Onsager's bound for 38 line charges in a quartic trap

38 classical line charges (or point vortices) move in a plane, each of charge q = 1. A pair at distance r has the energy −qq′ ln r, and the trap gives each particle ρ⁴/4, where ρ is its distance from the centre. Enclose the lowest energy E₀.

Bounds are rounded outwards (lower ones down, upper ones up). Gaps come from the printed bounds.

Onsager's idea is to smear each charge over a disc of radius a. By Newton's theorem that can only lower the repulsions, and it adds the self-energy q²(1/8 − ½ ln a). The result is a charged fluid, whose energy is convex in its density, so it can't lie below the fluid's equilibrium.

Averaging over the disc takes ρ² to ρ² + (1/2)a² and ρ⁴ to ρ⁴ + 2a²ρ² + (1/3)a⁴. With a = 0.35 (the best in a scan by steps of 0.01), a disc in the well W = ρ⁴/4 − 0.1225ρ²/2 thus has the true trap energy minus 0.0025010. In equilibrium Gauss's law puts the charge y = ρW′ = ρ⁴ − 0.1225ρ² within ρ, so the fluid runs from ρ = 0.35 to R = 2.49519, where y = 38. Its energy ∫ (−y ln ρ + W) dy is the rise of 0.1875ρ⁸ − 0.0714583ρ⁶ + 0.00562734ρ⁴ between them, less 722 ln R, which is −395.47 with the unrounded edges and coefficients. Correcting 38 trap energies, and removing 38 self-energies of 0.64991, gives E₀ ≥ −420.08. These other radii do worse:
a | coefficient of ρ²/2 | inner edge | outer edge | self-energy | lower bound
0.05 | −0.0025 | 0.05 | 2.483 | 1.6229 | −447.7
0.15 | −0.0225 | 0.15 | 2.485 | 1.0736 | −428.4
0.25 | −0.0625 | 0.25 | 2.489 | 0.8181 | −421.8
0.45 | −0.2025 | 0.45 | 2.503 | 0.5243 | −421.6
0.55 | −0.3025 | 0.55 | 2.513 | 0.4239 | −425.5
0.75 | −0.5625 | 0.75 | 2.54 | 0.2688 | −439.6

The best of 300 numerical descents gives −420.08 ≤ E₀ ≤ −419.05. Its particles lie at these ρ:
fluid | crystal | 2a | median distance to the nearest particle
0.35–2.50 | 13 at 1.56–1.57, 25 at 2.22–2.25 | 0.70 | 0.56

Overlapping discs account for 9.8% of the gap (uncertified, from unrounded values): 36 pairs within 0.70, the closest at 0.56. The rest is the smeared crystal's energy above the fluid's. Relative to Σq² = 38, the gap is 2.7%.